Casimir bounds for Cu₇ as a pair of butterflies sharing a wing tip

All 7 sites are Cu²⁺ (s = 1/2). H = Σ J Sᵢ·Sⱼ over 10 bonds (model values, cm⁻¹):
J = 100 on 1–3, 2–3, 5–7, 6–7
J = 60 on 1–2, 5–6
J = −10 on 1–4, 2–4, 4–5, 4–6
Bound E₀, the lowest of its 128 energies, by splitting H into solvable pieces.

Bounds are rounded outwards (lower ones down, upper ones up). Gaps, the slack and its shares come from the printed numbers.

If H is a sum of pieces, E₀ is at least the sum of their lowest eigenvalues. S(A) sums the spins on the sites A, so S(A)² = Σ s(s+1) + 2Σ Sᵢ·Sⱼ. Two such spins of sizes a and b, coupled to c (written a ⊗ b → c), have S(A)·S(B) = [c(c+1) − a(a+1) − b(b+1)]/2. Images are under the 8 symmetries generated by (5 6), (1 2) and (1 5)(2 6)(3 7).

Minimizing each bond, E₀ ≥ −2×60×(1/2)×(1/2 + 1) − 4×100×(1/2)×(1/2 + 1) − 4×10×(1/2)×(1/2) = −400. That would need S₁·S(2,3) = −2×0.75 = −1.5, below its minimum −1.

A star is a site with some of its neighbours. A linear program shares the couplings among stars:
  30 S₁·S(2,3) ≥ −30×(1/2)×(1 + 1) = −30; likewise S₂·S(1,3), S₅·S(6,7) and S₆·S(5,7)
  70 S₃·S(1,2) ≥ −70×(1/2)×(1 + 1) = −70; likewise S₇·S(5,6)
  −10 S₁·S₄ ≥ −10×(1/2)×(1/2) = −2.5; likewise S₂·S₄, S₄·S₅ and S₄·S₆
Pairs in several pieces get their full J: 2×30 = 60 on 1–2; 70 + 30 = 100 on 1–3 (and pairs equivalent by symmetry). So E₀ ≥ −4×30 − 2×70 − 4×2.5 = −270. No weights do better: ⟨Sᵢ·Sⱼ⟩ = −0.5 on 1–2, 1–3, 2–3, 5–6, 5–7, 6–7; 0.25 on 1–4, 2–4, 4–5, 4–6 obeys all such inequalities at this energy. But it makes S(1,2,3)² = 2.25 + 2×(−3×0.5) = −0.75, below its minimum 0.75.

Adding triangles:
  30 S(1,2,3)² ≥ 30×(1/2)×(3/2) = 22.5; likewise S(5,6,7)²
  40 S₃·S(1,2) ≥ −40×(1/2)×(1 + 1) = −40; likewise S₇·S(5,6)
  −10 S₁·S₄ ≥ −10×(1/2)×(1/2) = −2.5; likewise S₂·S₄, S₄·S₅ and S₄·S₆
Pairs in several pieces get their full J: 60 + 40 = 100 on 1–3 (and pairs equivalent by symmetry). Subtract the squares' s(s+1) terms, 180×0.75 = 135. So E₀ ≥ 2×22.5 − 2×40 − 4×2.5 − 135 = −180. Bicliques such as S(1,2)·S(3,4) gain nothing.

Any state's mean energy bounds E₀ from above. A collinear state with 3, 7 down frustrates 1–2, 5–6 and gives −4×25 − 4×2.5 + 2×15 = −80. In a coupled state Sᵢ acts as gᵢS(A) (projection theorem), with g = 1 at first. Joining A to B adds the energy K times the product S(A)·S(B), where K = Σ J gᵢgⱼ over the bonds between them:
  Align S(1,2) to 1: g = 1/2, inner bonds 60×0.25 = 15.
  Align S(5,6) to 1: g = 1/2, inner bonds 60×0.25 = 15.
  S(1,2) with S₃, 1 ⊗ 1/2 → 1/2: product (0.75 − 2 − 0.75)/2 = −1, K = 2×100×(1/2) = 100, energy −100; g scales by (2 − 1)/0.75 = 4/3 and −1/3.
  S(5,6) with S₇, 1 ⊗ 1/2 → 1/2: product (0.75 − 2 − 0.75)/2 = −1, K = 2×100×(1/2) = 100, energy −100; g scales by (2 − 1)/0.75 = 4/3 and −1/3.
  S(1,2,3) with S(5,6,7), 1/2 ⊗ 1/2 → 1: product (2 − 0.75 − 0.75)/2 = 0.25, K = 0, energy 0; g scales by 1/2 and 1/2.
  S(1,2,3,5,6,7) with S₄, 1 ⊗ 1/2 → 3/2: product (3.75 − 2 − 0.75)/2 = 0.5, K = −4×10×(1/3) = −40/3, energy −20/3.
So E₀ ≤ 2×15 − 2×100 − 20/3 = −530/3, with S = 3/2.

method | certified E₀ | relative gap to −176.9333
10 bonds | ≥ −400.00 | 126%
+ 29 stars | ≥ −270.00 | 53%
+ 4 triangles | ≥ −180.00 | 1.7%
+ 2 bicliques | ≥ −180.00 | 1.7%
+ mixtures of S(A)², S(B)², S(A)·S(B) (<0.1 s) | ≥ −180.00 | 1.7%
SDP, ⟨O†O⟩ ≥ 0 for O linear in the spins (7 moments, <0.1 s) | ≥ −241.26 | 36%
SDP, O quadratic (30 moments, <0.1 s) | ≥ −176.9347 | <0.001%
collinear | ≤ −80.00 | 55%
coupled | ≤ −176.66 | 0.15%
diagonalization (blocks ≤ 14, <0.1 s) | −176.9334 to −176.9333 | 0

Uncertified ⟨Sᵢ·Sⱼ⟩, averaged over images, in the ground state (coupled state in brackets): 0.250 (0.250) on 1–2, −0.499 (−0.500) on 1–3, 0.179 (0.167) on 1–4. The last split's slack, −176.9333 + 180 = 3.0667, divides among its pieces by how far their means in that state (from unrounded correlations) exceed their minima:
piece | mean | minimum | share with images
−10 S₁·S₄ | −1.793 | −2.5 | 92%
30 S(1,2,3)² | 22.572 | 22.5 | 5%
40 S₃·S(1,2) | −39.952 | −40 | 3%

Diagonalization finds S = 3/2 for the ground state. It puts other total spins, led by 1/2, above −170.22, so at least 6.7133 cm⁻¹ higher.